Closed-form bounds for a C₁₈H₁₄ hydrocarbon with three hexagons in the Hubbard model

The molecule is C₁₈H₁₄, with the SMILES C=Cc1cccc2ccc3cccc(C=C)c3c12. Its 18 carbons, numbered in that order, have one π orbital each, and the 20 bonds are 1–2–…–16, 17–18, 3–18, 7–18, 10–17 and 14–17. The Hamiltonian is H = −t Σ hᵢⱼ + U Σ nᵢ↑nᵢ↓, where hᵢⱼ = Σσ (c†ᵢσ cⱼσ + h.c.) hops along a bond. Here t = 1 and U = 4, so energies are in units of t.

We bracket E₀, the lowest energy of this finite lattice model with 18 π electrons, from the bond graph and its spectrum. Working figures are rounded, while bounds come from interval arithmetic.

Bounds are rounded outwards (lower ones down, upper ones up), and working figures to the nearest. Gaps and percentages come from the printed bounds.

The graph is bipartite, with the nine atoms 1, 3, 5, 7, 9, 11, 13, 15 and 17 on one sublattice and nine on the other, so by Lieb's theorem the ground state has spin 0. Its adjacency matrix A has no zero eigenvalues, and the eigenvalues are ±x, where y = x² solves y⁹ − 20y⁸ + 162y⁷ − 695y⁶ + 1731y⁵ − 2574y⁴ + 2257y³ − 1106y² + 269y − 25 = 0. So x = 2.4996, 2.0651, 1.7124, 1.4788, 1.3406, 1 (twice), 0.5385 and 0.5298. Dropping the repulsion gives E₀ ≥ −2Σx ≥ −24.330.

At half filling the repulsion equals 2Σ(nᵢ − 1)². Shared equally among each atom's bonds, it leaves 20 dimers, whose lowest states are singlets at w/2 − √(w²/4 + 4), with w the mean of 4/degree over the two ends.

degrees | bonds | w | energy ≥
1 and 2 | 2 | 3 | −1.0000
2 and 2 | 5 | 2 | −1.2361
2 and 3 | 8 | 5/3 | −1.3334
3 and 3 | 5 | 4/3 | −1.4416

These add up to −26.0557, worse than dropping the repulsion. Give each atom all of its repulsion and half of each hop. Its d neighbours act as one orbital with hopping √d/2, so that star's lowest energy is 1 − √(1 + d). With two of degree 1, 10 of degree 2 and six of degree 3, E₀ ≥ −2×0.4143 − 10×0.7321 − 6×1.0000 = −14.1496.

Langer and Mattis's bound splits H − 18 by spin, into two copies of Tσ + Σsᵢ(nᵢσ − ½), where Tσ is one spin's hopping and sᵢ = 2nᵢ,−σ − 1 = ±1 is conserved. With s the diagonal matrix of those signs, each is at least −½tr√(A² + 1 − (As + sA)). Changing sign on one sublattice reverses only the last term, so by concavity it can be dropped:
E₀ ≥ 18 − tr√(A² + 1) ≈ 18 − 2(2.6922 + 2.2945 + 1.9830 + 1.7852 + 1.6725 + 2×1.4142 + 1.1358 + 1.1317) = −13.0466, and the certified bound is E₀ ≥ −13.047.

For upper bounds, let the two spins fill the negative levels of −A with opposite staggered potentials ±Δ. At Δ = 1.5, with ω = √(x² + Δ²), each eigenvalue ±x contributes −x²/ω to the hopping energy and Δ/ω to the total staggered moment.

x | eigenvalues | ω | x²/ω | Δ/ω
2.4996 | 2 | 2.9151 | 2.1433 | 0.5146
2.0651 | 2 | 2.5524 | 1.6708 | 0.5877
1.7124 | 2 | 2.2765 | 1.2881 | 0.6589
1.4788 | 2 | 2.1064 | 1.0382 | 0.7121
1.3406 | 2 | 2.0118 | 0.8933 | 0.7456
1.0000 | 4 | 1.8028 | 0.5547 | 0.8320
0.5385 | 2 | 1.5937 | 0.1820 | 0.9412
0.5298 | 2 | 1.5908 | 0.1764 | 0.9429

The hopping energy is −17.0030, and the moment per atom is m = 0.75189. Each atom's double occupancy is (1 − mᵢ²)/4, and uneven moments only lower the total, so this spin-density wave's repulsion is at most 18(1 − m²) ≈ 7.8239, and E₀ ≤ −9.179. A self-consistent unrestricted determinant reaches −9.229, with |n↑ − n↓| = 0.87 (1, 16), 0.77 (2, 4, 6, 8, 9, 11, 13, 15), 0.76 (5, 12), 0.68 (3, 14, 17, 18) and 0.67 (7, 10) on the atoms in brackets.

A product of singlets puts the six-electron ground state on the hexagons {3, 4, 5, 6, 7, 18} and {10, 11, 12, 13, 14, 17} (at most −3.6687 each) and the two-electron one on 1–2, 8–9 and 15–16 (2 − √8 = −0.8284 each). The other five bonds average to zero, so E₀ ≤ −9.822.

With the product of singlets, −13.047 ≤ E₀ ≤ −9.822, a gap of 33% of that state's binding energy from separate atoms. Redoing the closed-form constructions at other U, with Δ retuned (to 0, the free determinant, for U ≤ 2), gives:

U | E₀ ≥ | ≤ spin-density wave | ≤ product of singlets | gap to the best of these
0.5 | −22.214 | −22.079 | −19.847 | 0.61%
1 | −20.355 | −19.829 | −17.886 | 2.7%
2 | −17.299 | −15.329 | −14.527 | 13%
8 | −8.433 | −4.882 | −5.512 | 53%
16 | −4.741 | −2.484 | −2.859 | 66%